Handy–Bessis bounds for the potential 0.5/r³ − 10/r (two dimensions, ℓ = 1)

A particle in two dimensions has H = ½p² + V(r), with V = 0.5/r³ − 10/r and ħ = m = 1. Its angular momentum is ℓ = 1. The continuous spectrum starts at 0. Bound the lowest level of this sector, E₀.

Bounds, including derived ones, are rounded outwards (lower ones down, upper ones up). Widths and widening factors come from the printed numbers.

The reduced radial function u obeys −0.5u″ + Uu = Eu, with U = 0.5r⁻³ + 0.375r⁻² − 10r⁻¹, and vanishes at the origin faster than any power. The lowest state has no node, so μₜ = ∫rᵗu dr are the moments of a positive measure. For a test function h, (H − E)h = R with
  R = −0.5h″ + (−10r⁻¹ + 0.375r⁻² + 0.5r⁻³ − E)h.
At E = E₀, ∫Ru dr = 0. Taking h = rᵗ for any integer t gives
  −Eμₜ − 10μₜ₋₁ − 0.125(2t + 1)(2t − 3)μₜ₋₂ + 0.5μₜ₋₃ = 0
With μ₀ = 1, in terms of E, μ₁ and μ₋₁,
  μ₋₃ = (−240 + 32E − 24Eμ₁ + 329μ₋₁)/16
  μ₋₄ = (24400 + 160E + 2440Eμ₁ + 685μ₋₁ + 128Eμ₋₁)/64
  μ₋₂ = 20 + 2Eμ₁ − 0.75μ₋₁
  μ₋₅ = (435600 + 23840E + 43560Eμ₁ + 1024E²μ₁ + 119665μ₋₁ + 2304Eμ₋₁)/256

Their Hankel matrix must be positive, also when weighted by r. Where that fails, some h has R > 0, which the integral above forbids at E₀. At E = −12,
  h = r³ − 3r² + 2r + 0.8 − 0.16r⁻¹ + 0.01r⁻²
  h″ = 6r − 6 − 0.32r⁻³ + 0.06r⁻⁴
  R = 12r³ − 46r² + 51.375r − 8.025 − 10.67r⁻¹ + 3.02r⁻² + 0.4r⁻³ − 0.10625r⁻⁴ + 0.005r⁻⁵
R is positive for r > 0, with minimum 0.051 at r ≈ 0.486. As h > 0 too, the local energy E + R/h exceeds E, and E₀ > −12 (Barta).
At E = −6,
  h = r⁴ − 8r³ + 23r² − 25.6r + 7.44 − 0.67r⁻¹ + 0.02r⁻² + 0.001r⁻³
  h″ = 12r² − 48r + 46 − 1.34r⁻³ + 0.12r⁻⁴ + 0.012r⁻⁵
  R = 6r⁴ − 58r³ + 212.375r² − 362.1r + 282.265 − 76.52r⁻¹ − 3.19r⁻² + 3.94475r⁻³ − 0.3975r⁻⁴ + 0.004375r⁻⁵ + 0.0005r⁻⁶
R is positive for r > 0, with minimum 0.17 at r ≈ 1.59. Here h changes sign at r ≈ 0.257 and 2.04. Kept only where h < 0, so that hR < 0, the test function is a trial state of energy below E, so E₀ < −6.
The table has the best bounds found as more moments are used, each with an exactly checked h. Diagonalization guides the search for E. The interval's width is relative to the first excitation energy in this sector, E₁ − E₀ ≈ 4.50.

moments | matrix size | E₀ | width | seconds
r⁻³ to r | 3 | ≥ −15.0 | — | 0.02
r⁻⁴ to r² | 4 | ≥ −15.0 | — | 0.02
r⁻⁵ to r³ | 5 | ≥ −10.9 | — | 0.03
r⁻⁶ to r⁴ | 6 | [−10.7, −7.0] | 0.82 | 0.06
r⁻⁷ to r⁵ | 7 | [−9.7, −7.5] | 0.49 | 0.06
r⁻⁸ to r⁶ | 8 | [−9.48, −8.0] | 0.33 | 0.06
r⁻⁹ to r⁷ | 9 | [−9.44, −8.53] | 0.20 | 0.07
r⁻¹¹ to r⁹ | 11 | [−9.22, −8.84] | 0.084 | 0.08
r⁻¹³ to r¹¹ | 13 | [−9.05, −8.958] | 0.020 | 0.1
r⁻¹⁵ to r¹³ | 15 | [−8.994, −8.9803] | 0.0030 | 0.2
r⁻¹⁷ to r¹⁵ | 17 | [−8.9864, −8.9822] | 9.3×10⁻⁴ | 0.3
r⁻²¹ to r¹⁹ | 21 | [−8.9849, −8.9836] | 2.9×10⁻⁴ | 0.5

With moments from r⁻¹³ to r¹¹: leaving out the matrix weighted by r widens the interval to [−9.10, −8.59], by a factor of 5.5.

Let E* be the lowest level for ℓ = 2. With test functions h,
  R = −0.5h″ + (−10r⁻¹ + 1.875r⁻² + 0.5r⁻³ − E)h
  −Eμₜ − 10μₜ₋₁ − 0.125(2t + 3)(2t − 5)μₜ₋₂ + 0.5μₜ₋₃ = 0
  μ₋₃ = (−1200 + 32E − 120Eμ₁ + 545μ₋₁)/16
  μ₋₄ = (34000 − 224E + 3400Eμ₁ − 8615μ₋₁ + 128Eμ₋₁)/64
  μ₋₂ = 20 + 2Eμ₁ − 3.75μ₋₁
At E = −7.3,
  h = r⁴ + 200r³ − 800r² + 1000r − 260 + 35r⁻¹ − 2r⁻² + 0.1r⁻³
  h″ = 12r² + 1200r − 1600 + 70r⁻³ − 12r⁻⁴ + 1.2r⁻⁵
  R = 7.3r⁴ + 1450r³ − 7844.125r² + 15075.5r − 12498 + 4330.5r⁻¹ − 352.1r⁻² − 78.645r⁻³ + 18.75r⁻⁴ − 1.4125r⁻⁵ + 0.05r⁻⁶
R is positive for r > 0, with minimum 19 at r ≈ 0.690. Also h > 0, so E* > −7.3.
At E = −4,
  h = r⁴ − 10r³ + 37r² − 55r + 23.8 − 3.4r⁻¹ + 0.2r⁻² + 0.002r⁻³
  h″ = 12r² − 60r + 74 − 6.8r⁻³ + 1.2r⁻⁴ + 0.024r⁻⁵
  R = 4r⁴ − 50r³ + 243.875r² − 578.25r + 672.575 − 336.225r⁻¹ + 51.925r⁻² + 6.933r⁻³ − 1.945r⁻⁴ + 0.09175r⁻⁵ + 0.001r⁻⁶
R is positive for r > 0, with minimum 0.31 at r ≈ 0.459. Here h changes sign at r ≈ 0.393 and 2.68, so E* < −4.
Moments from r⁻²¹ to r¹⁹ put E* in [−6.03557, −6.0346], and E* − E₀ in [2.94803, 2.95030].